Building a superpotential for a potential that changes its power, one function at a time

In the continuum in three dimensions, H = −∇² + V(r) (ħ = 1, mass ½), with V(r) = 30r arctan(r). Bound the lowest level E with ℓ = 0 and with ℓ = 1 by factorizing H. Errors are relative to the kinetic energy.

Bounds are rounded outwards (lower ones down, upper ones up). Errors come from the printed numbers, unless stated otherwise.

For ℓ = 0 and any φ(r), let A = d/dr − 1/r + φ. On reduced radial functions H = A†A + L, where L = V + φ′ + 2φ/r − φ², so E ≥ inf L (Barta), as A†A ≥ 0. If the solution of Au = 0 has a finite norm and energy, it gives the upper bound ⟨L⟩. Maximizing inf L is a convex problem. Of 32 candidate terms, each step adds the one that does best and can be rounded and proved in interval arithmetic, with near ties going to the shorter formula. A few of the others, picked by rank, are compared with it, using unrounded and uncertified optima. The tables give each step's bounds, L at a few radii, and the time to round and prove the lower bound. Errors are measured from the middle of the node count's interval.

1. Alone, r/√(4 + r²) leaves an error of 0.54%. Using r/(4 + r²) instead would make it 8.6 times as large, and using r e^(−0.25r²) instead would make it 9.9 times as large. With φ = 10.232r/√(4 + r²), L = 30r arctan(r) + 30.696/√(4 + r²) − 104.693824r²/(4 + r²) − 10.232r²/(4 + r²)^(3/2) ≥ 15.348, tightest at r ≈ 0 and 0.80. Here u = r exp(−10.232√(4 + r²)).
2. Adding r e^(−5r) removes 54% of the error. That gain would be 99% as large with r/√(0.04 + r²), 91% with 1/(2 + r) and 63% with r e^(−25r²). With φ = 10.21r/√(4 + r²) + 0.053r e^(−5r), L = 30r arctan(r) + 30.63/√(4 + r²) − 104.2441r²/(4 + r²) − 10.21r²/(4 + r²)^(3/2) + 0.159e^(−5r) − 0.265r e^(−5r) − 1.08226r²e^(−5r)/√(4 + r²) − 0.002809r²e^(−10r) ≥ 15.369, tightest at r ≈ 0.25 and 0.73. Here u = r exp(−10.21√(4 + r²) + 0.00212e^(−5r) + 0.0106r e^(−5r)).
3. Adding r/(0.04 + r²) removes 17% of the error. That gain would be 71% as large with r e^(−25r²), under 1% with e^(−r) and under 1% with a constant. With φ = 10.23r/√(4 + r²) + 0.4r e^(−5r) − 0.0111r/(0.04 + r²), φ′ = 40.92/(4 + r²)^(3/2) + (0.4 − 2r)e^(−5r) + 0.2775(1 + 5r)(5r − 1)/(1 + 25r²)² and L ≥ 15.372, tightest at r ≈ 0.13, 0.40 and 0.69.

A validated node count gives 15.387081 < E < 15.387082, with a kinetic energy near 7.25.
step | lower | error | upper | error | L(0.08) | L(0.28) | L(0.49) | L(0.74) | L(1) | time
1 | 15.348 | 0.54% | 15.38725 | 0.0023% | 15.352 | 15.383 | 15.395 | 15.353 | 15.436 | 20 ms
2 | 15.369 | 0.25% | 15.38733 | 0.0034% | 15.410 | 15.370 | 15.381 | 15.369 | 15.494 | 40 ms
3 | 15.372 | 0.21% | 15.38733 | 0.0034% | 15.393 | 15.378 | 15.375 | 15.374 | 15.497 | 80 ms

Refitting without one term multiplies the final unrounded error by 270 (r/√(4 + r²)), 1.3 (r e^(−5r)) and 1.3 (r/(0.04 + r²)). At step 3 the dual optimum (uncertified), the lowest-energy distribution that these terms can't rule out, puts probabilities 0.08, 0.38 and 0.54 at r ≈ 0.133, 0.359 and 0.687. Its ⟨r⟩ ≈ 0.518 and ⟨V⟩ ≈ 8.15 compare with the true 0.512 and 8.14.

For ℓ = 1, L = V + φ′ + 4φ/r − φ².

1. Alone, r/√(4 + r²) leaves an error of 0.56%. Using r/(4 + r²) instead would make it 9.3 times as large, and using r e^(−0.25r²) instead would make it 11 times as large. With φ = 9.99r/√(4 + r²), L = 30r arctan(r) + 49.95/√(4 + r²) − 99.8001r²/(4 + r²) − 9.99r²/(4 + r²)^(3/2) ≥ 24.975, tightest at r ≈ 0 and 0.82. Here u = r² exp(−9.99√(4 + r²)).
2. Adding e^(−5r) removes 14% of the error. That gain would be 93% as large with r e^(−25r²). With φ = 9.97r/√(4 + r²) + 0.009e^(−5r), L = 30r arctan(r) + 49.85/√(4 + r²) − 99.4009r²/(4 + r²) − 9.97r²/(4 + r²)^(3/2) + 0.036e^(−5r)/r − 0.045e^(−5r) − 0.17946r e^(−5r)/√(4 + r²) − 0.000081e^(−10r) ≥ 24.984, tightest at r ≈ 0.27 and 0.77. Here u = r² exp(0.0018e^(−5r) − 9.97√(4 + r²)).
3. Adding r e^(−0.25r²) removes 47% of the error. That gain would be 84% as large with r/(4 + r²). With φ = 10.8r/√(4 + r²) + 0.08e^(−5r) − 0.428r e^(−0.25r²), φ′ = 43.2/(4 + r²)^(3/2) − 0.4e^(−5r) + 0.214(r² − 2)e^(−0.25r²) and L ≥ 25.01, tightest at r ≈ 0.41 and 0.91.

A validated node count gives 25.039486 < E < 25.039487, with a kinetic energy near 11.6.
step | lower | error | upper | error | L(0.2) | L(0.46) | L(0.68) | L(0.94) | L(1) | time
1 | 24.975 | 0.56% | 25.0408 | 0.011% | 24.998 | 25.030 | 24.997 | 25.004 | 25.047 | 20 ms
2 | 24.984 | 0.48% | 25.0412 | 0.015% | 24.995 | 25.002 | 24.990 | 25.032 | 25.083 | 40 ms
3 | 25.01 | 0.25% | 25.03975 | 0.0023% | 25.289 | 25.014 | 25.032 | 25.013 | 25.021 | 80 ms

At step 3 the dual optimum (uncertified), the lowest-energy distribution that these terms can't rule out, puts probabilities 0.448 and 0.552 at r ≈ 0.406 and 0.921. Its ⟨r⟩ ≈ 0.690 and ⟨V⟩ ≈ 13.5 compare with the true 0.698 and 13.5.

These factorizations alone put the excitation energy between 9.622 and 9.668.